Borromean windows of AAABB and its parts, in soft-core wells

Particles move in the three-dimensional continuum at zero total momentum, with H = Σkᵢpᵢ² + gΣxᵢⱼ v(rᵢⱼ), p = −i∇ and v(r) = 6 exp(−(r/0.4)²) − exp(−r²). Here k = ħ²/2m is 1 for A and 1 for B, and x is 0.5 for AA, 1 for AB and 0.8 for BB. Like particles are bosons. For AAA, AAB, ABB, AAAB, AABB and AAABB, numbered as written, bound the critical g above which H has negative spectrum. Which can be bound while none of their parts is?

Bounds are rounded outwards (lower ones down, upper ones up), which can only narrow a proved window. The table's ratios come from the printed bounds, and are also rounded outwards.

Counting nodes at zero energy shows that p² + gv first binds at g₀ ∈ [4.928, 4.9281]. So a pair binds at g₀(kᵢ + kⱼ)/x, which is in [19.712, 19.713] for AA, [9.856, 9.857] for AB and [12.320, 12.321] for BB.
If the kinetic energy T is at least Σaᵢⱼpᵢⱼ², with each pᵢⱼ conjugate to rᵢⱼ, then H ≥ 0 for g ≤ g₀ min(a/x). The naive shares (kᵢ + kⱼ)/(number of bodies − 1) drop each pair's overall motion, and Hall and Post's (kᵢ + kⱼ)(mᵢ + mⱼ)/Σm do not. Better still, take a simplex with squared edges Dᵢⱼ, put (Dⱼₗ − Dᵢₗ)/2Dᵢⱼ of each spectator's pₗ into pᵢⱼ, match T whenever pᵢ = −pⱼ and the rest vanish, and tune D until a is nearly proportional to x. Shares and their equations are exact rationals, used unrounded, and decimals of a/x are rounded down. In the other direction, a trial state has negative energy above g = ⟨T⟩/⟨−Σxv⟩.

AAA. For AA, the naive a/x = 2 gives 9.856, and Hall and Post's 8/3 gives 13.141.

AAB. For AA and AB, the naive a/x = (2, 1) gives 4.928, and Hall and Post's (8/3, 4/3) gives 6.570. Edges D₁₂ = 26 and D₁₃ = 21 give p₁₂ = (p₁ − p₂)/2 and p₁₃ = (p₁ − p₃)/2 − (5/42)p₂. Matching needs
a₁₂ + (338/441) a₁₃ = 2
(1/4) a₁₂ + (505/441) a₁₃ = 2
so T = (668/841) p₁₂² + (1323/841) (p₁₃² + p₂₃²). Now a/x ≥ (1.588, 1.573), and nothing binds up to 7.751.

ABB. For AB and BB, the naive a/x = (1, 5/4) gives 4.928, and Hall and Post's (4/3, 5/3) gives 6.570. Edges D₁₂ = 21 and D₂₃ = 23 give p₁₂ = (p₁ − p₂)/2 + (1/21)p₃ and p₂₃ = (p₂ − p₃)/2. Matching needs
1.2046 a₁₂ + (1/4) a₂₃ ≈ 2
0.5998 a₁₂ + a₂₃ ≈ 2
so T ≈ 1.422 (p₁₂² + p₁₃²) + 1.147 p₂₃². Now a/x ≥ (1.422, 1.433), and nothing binds up to 7.007.

AAAB. For AA and AB, the naive a/x = (4/3, 2/3) gives 3.285, and Hall and Post's (2, 1) gives 4.928. Edges D₁₂ = 5 and D₁₄ = 4 give p₁₂ = (p₁ − p₂)/2 and p₁₄ = (p₁ − p₄)/2 − (1/8)(p₂ + p₃). Matching needs
(3/2) a₁₂ + (25/32) a₁₄ = 2
(1/2) a₁₂ + (41/32) a₁₄ = 2
so T = (32/49) (p₁₂² + p₁₃² + p₂₃²) + (64/49) (p₁₄² + p₂₄² + p₃₄²). Now a/x ≥ (64/49, 64/49), and nothing binds up to 6.436.

AABB. For AA, AB and BB, the naive a/x = (4/3, 2/3, 5/6) gives 3.285, and Hall and Post's (2, 1, 5/4) gives 4.928. Edges D₁₂ = 70, D₁₃ = 62 and D₃₄ = 61 give p₁₂ = (p₁ − p₂)/2, p₁₃ = (p₁ − p₃)/2 − (2/31)p₂ − (1/124)p₄ and p₃₄ = (p₃ − p₄)/2. Matching needs
a₁₂ + 1.2747 a₁₃ ≈ 2
(1/4) a₁₂ + 1.4510 a₁₃ + (1/4) a₃₄ ≈ 2
0.9680 a₁₃ + a₃₄ ≈ 2
so T ≈ 0.5682 p₁₂² + 1.123 (p₁₃² + p₁₄² + p₂₃² + p₂₄²) + 0.9127 p₃₄². Now a/x ≥ (1.136, 1.123, 1.140), and nothing binds up to 5.534.

AAABB. For AA, AB and BB, the naive a/x = (1, 1/2, 5/8) gives 2.464, and Hall and Post's (8/5, 4/5, 1) gives 3.942. Edges D₁₂ = 66, D₁₄ = 57 and D₄₅ = 53 give p₁₂ = (p₁ − p₂)/2, p₁₄ = (p₁ − p₄)/2 − (3/38)(p₂ + p₃) − (2/57)p₅ and p₄₅ = (p₄ − p₅)/2. Matching needs
(3/2) a₁₂ + 1.3407 a₁₄ ≈ 2
(1/2) a₁₂ + (125/76) a₁₄ + (1/4) a₄₅ = 2
1.2969 a₁₄ + a₄₅ ≈ 2
so T ≈ 0.4807 (p₁₂² + p₁₃² + p₂₃²) + 0.9539 (p₁₄² + p₁₅² + p₂₄² + p₂₅² + p₃₄² + p₃₅²) + 0.7629 p₄₅². Now a/x ≥ (0.9614, 0.9538, 0.9536), and nothing binds up to 4.699.

Sums of correlated Gaussians (their number and time in brackets) give upper bounds. The last column is the critical g relative to the g at which one of the cluster's pairs first binds, so it is at most 1.
cluster | critical g ≥ | ≤, small basis | ≤, large basis | ratio
AAA | 13.141 | 16.111 (8, 0.2 s) | 15.995 (32, 1.4 s) | [0.666, 0.812]
AAB | 7.751 | 9.348 (8, 0.1 s) | 9.199 (32, 1.0 s) | [0.786, 0.934]
ABB | 7.007 | 8.718 (8, 0.2 s) | 8.520 (32, 1.1 s) | [0.710, 0.865]
AAAB | 6.436 | 8.473 (6, 0.3 s) | 8.273 (28, 4.4 s) | [0.652, 0.840]
AABB | 5.534 | 7.396 (10, 0.4 s) | 7.254 (48, 9.1 s) | [0.561, 0.736]
AAABB | 4.699 | 6.551 (6, 0.8 s) | 6.419 (28, 18 s) | [0.476, 0.652]
AAA is bound with no bound part for 15.995 < g ≤ 19.712. AAB is bound with no bound part for 9.199 < g ≤ 9.856. ABB is bound with no bound part for 8.520 < g ≤ 9.856. AAAB has negative spectrum before any pair does, but AAB is only excluded up to 7.751, so which of them binds first is undecided. AABB has negative spectrum before any pair does, but ABB is only excluded up to 7.007, so which of them binds first is undecided. AAABB has negative spectrum before any pair does, but AABB is only excluded up to 5.534, so which of them binds first is undecided.